Two-sided bounds for a Dirac particle in the Hulthén potential

In the continuum in three dimensions (ħ = c = 1, unit mass), the radial Dirac equations are G′ + κG/r = (1 + E − V)F and F′ − κF/r = (1 − E + V)G, with V = −0.008/(e^(0.01r) − 1). The less singular solution is taken at r = 0. Bound the lowest level above −1 for κ = −1 (1s1/2), κ = −2 (2p3/2) and κ = 1 (2p1/2). Errors are relative to the binding energy 1 − E.

Bounds are rounded outwards (lower ones down, upper ones up). Errors come from the printed numbers.

Eliminating F shows that Q = ∫[(G′ + κG/r)²/(1 + E − V) + (1 − E + V)G²] dr vanishes on an eigenfunction. Its denominator is positive for E > −1, as V ≤ 0. Completing the square with any guess y(r) for −F/G gives Q ≥ ∫(1 + y²)(L − E)G² dr, where L = V + (1 − y² + y′ − 2κy/r)/(1 + y²). So E ≥ inf L. Since Q falls as E rises, any G with Q < 0 at a trial energy under 1 puts a level below it (Talman's minimax). Averages are taken in G². From a simple start, and with coefficients from convex optimization, each step adds the term that does best and can be rounded and proved in interval arithmetic, with near ties going to the shorter formula. A few of the others, picked by rank, are compared with it, using unrounded and uncertified optima. The tables give L at a few radii, the lower bound's error, and the time to round and prove it. Errors are measured from the middle of a validated node count's interval.

Take κ = −1 (1s1/2). As V ≥ −0.8/r, E ≥ √(1 − 0.8²) ≥ 0.6000 (1.0%).
1. With y = 0.5, L = V + (0.75 + 1/r)/1.25 ≥ 0.6, tightest at r = ∞.
2. Adding 1/(5 + r) removes 90% of the error. That gain would be 99% as large with e^(−0.2r) and 22% with r/√(0.04 + r²). With y = 0.4972 + 0.016/(5 + r), y′ + 2y/r = 0.9944/r + 0.016(10 + r)/(r(5 + r)²) and L ≥ 0.60358, tightest at r ≈ 0.67 and ∞.
3. Adding r e^(−0.2r) removes 95% of the error. That gain would be 98% as large with r/(25 + r²) and 38% with 1/(0.5 + r). With y = 0.49689 + 0.01555/(5 + r) + 0.00061r e^(−0.2r), y′ + 2y/r = 0.99378/r + 0.01555(10 + r)/(r(5 + r)²) + 0.000122(15 − r)e^(−0.2r) and L ≥ 0.603972, tightest at r ≈ 1.2.
A node count gives 0.60399083 < E < 0.60399084.
step | L(0.1) | L(0.5) | L(1.2) | L(2.3) | L(4) | error | time
1 | 0.6040 | 0.6040 | 0.6040 | 0.6040 | 0.6040 | 1.0% | 20 ms
2 | 0.60631 | 0.60364 | 0.60376 | 0.60427 | 0.60488 | 0.10% | 0.1 s
3 | 0.603980 | 0.603979 | 0.603973 | 0.603999 | 0.604161 | 0.0048% | 0.3 s
G = r e^(−1.1r) has ⟨V⟩ ≈ −0.87601 and ⟨1.1²/(1.634 − V)⟩ ≈ 0.50986, whose sum is below −0.366, so E ≤ 0.634 (7.6%). G = r^0.6 e^(−0.8r) has ⟨V⟩ ≈ −1.0626758333 and ⟨(0.4/r + 0.8)²/(1.603991 − V)⟩ ≈ 0.6666666250, whose sum is below −0.396009, so E ≤ 0.603991 (0.000042%). The Schrödinger equation gives about 0.6840, rest mass included, which these bounds exclude even without the node count.

Take κ = −2 (2p3/2). As V ≥ −0.8/r, E ≥ √(1 − (0.8/2)²) ≥ 0.9165 (5.0%).
1. With y = 0.209, L = V + (0.956319 + 0.836/r)/1.043681 ≥ 0.9162, tightest at r = ∞.
2. Adding 1/(20 + r) removes 95% of the error. That gain would be 99% as large with e^(−0.05r). With y = 0.2037 + 0.12/(20 + r), y′ + 4y/r = 0.8148/r + 0.12(80 + 3r)/(r(20 + r)²) and L ≥ 0.92028, tightest at r ≈ 4.1.
3. Adding r/(400 + r²) removes 97% of the error. That gain would be 98% as large with r e^(−0.05r). With y = 0.2034 + 0.1087/(20 + r) + 0.0786r/(400 + r²), y′ + 4y/r = 0.8136/r + 0.1087(80 + 3r)/(r(20 + r)²) + 0.0786(2000 + 3r²)/(400 + r²)² and L ≥ 0.9204701, tightest at r ≈ 3.2 and 8.9.
A node count gives 0.92047625 < E < 0.92047626.
step | L(1) | L(3.2) | L(5.4) | L(8.6) | L(10) | error | time
1 | 0.9213 | 0.9206 | 0.9204 | 0.9204 | 0.9203 | 5.4% | 20 ms
2 | 0.92217 | 0.92033 | 0.92033 | 0.92061 | 0.92074 | 0.25% | 0.1 s
3 | 0.920624 | 0.9204702 | 0.9204744 | 0.9204703 | 0.9204716 | 0.0077% | 0.3 s
G = r² e^(−0.43r) has ⟨V⟩ ≈ −0.1680388 and ⟨0.43²/(1.92067 − V)⟩ ≈ 0.0887007, whose sum is below −0.07933, so E ≤ 0.92067 (0.24%). G = r^1.81 e^(−0.395r) has ⟨V⟩ ≈ −0.170624619 and ⟨(0.19/r + 0.395)²/(1.92048 − V)⟩ ≈ 0.091104607, whose sum is below −0.07952, so E ≤ 0.92048 (0.0047%).

Take κ = 1 (2p1/2).
1. With y = −1.3 + 1.55r/(1 + r), y′ − 2y/r = 2.6/r − 1.55(1 + 2r)/(1 + r)² and L ≥ 0.88, tightest at r ≈ 1.8 and ∞.
2. Adding r/(2 + r) removes 86% of the error. That gain would be 97% as large with r/√(1 + r²). With y = −1.7 + 2.6r/(1 + r) − 0.684r/(2 + r), y′ − 2y/r = 3.4/r − 2.6(1 + 2r)/(1 + r)² + 1.368(1 + r)/(2 + r)² and L ≥ 0.8958, tightest at r ≈ 4.2.
3. Adding 1/(0.5 + r) removes 87% of the error. That gain would be 92% as large with r/√(0.25 + r²). With y = −0.8 + 1.245r/(1 + r) − 0.2134r/(2 + r) − 0.5999/(0.5 + r), y′ − 2y/r = 1.6/r − 1.245(1 + 2r)/(1 + r)² + 0.4268(1 + r)/(2 + r)² + 2.3996(1 + 3r)/(r(1 + 2r)²) and L ≥ 0.89806, tightest at r ≈ 1.3 and 4.3.
A node count gives 0.898399 < E < 0.898400.
step | L(0.5) | L(1.9) | L(3.8) | L(6.5) | L(10) | error | time
1 | 1.012 | 0.881 | 0.888 | 0.891 | 0.892 | 18% | 0.2 s
2 | 0.9159 | 0.8976 | 0.8959 | 0.8970 | 0.8999 | 2.6% | 0.3 s
3 | 0.90377 | 0.89822 | 0.89808 | 0.89825 | 0.89880 | 0.33% | 0.5 s
G = r² e^(−0.56r) has ⟨V⟩ ≈ −0.220030 and ⟨(3/r − 0.56)²/(1.9058 − V)⟩ ≈ 0.125781, whose sum is below −0.0942, so E ≤ 0.9058 (7.3%). G = r^1.13 e^(−0.366r) has ⟨V⟩ ≈ −0.2551447 and ⟨(2.13/r − 0.366)²/(1.89911 − V)⟩ ≈ 0.1542546, whose sum is below −0.10089, so E ≤ 0.89911 (0.70%).

Without the node counts, the best bounds above put E(−2) − E(−1) between 0.316479 and 0.316508, and E(1) − E(−2) between −0.0225 and −0.0213, which fixes the sign of this spin–orbit splitting.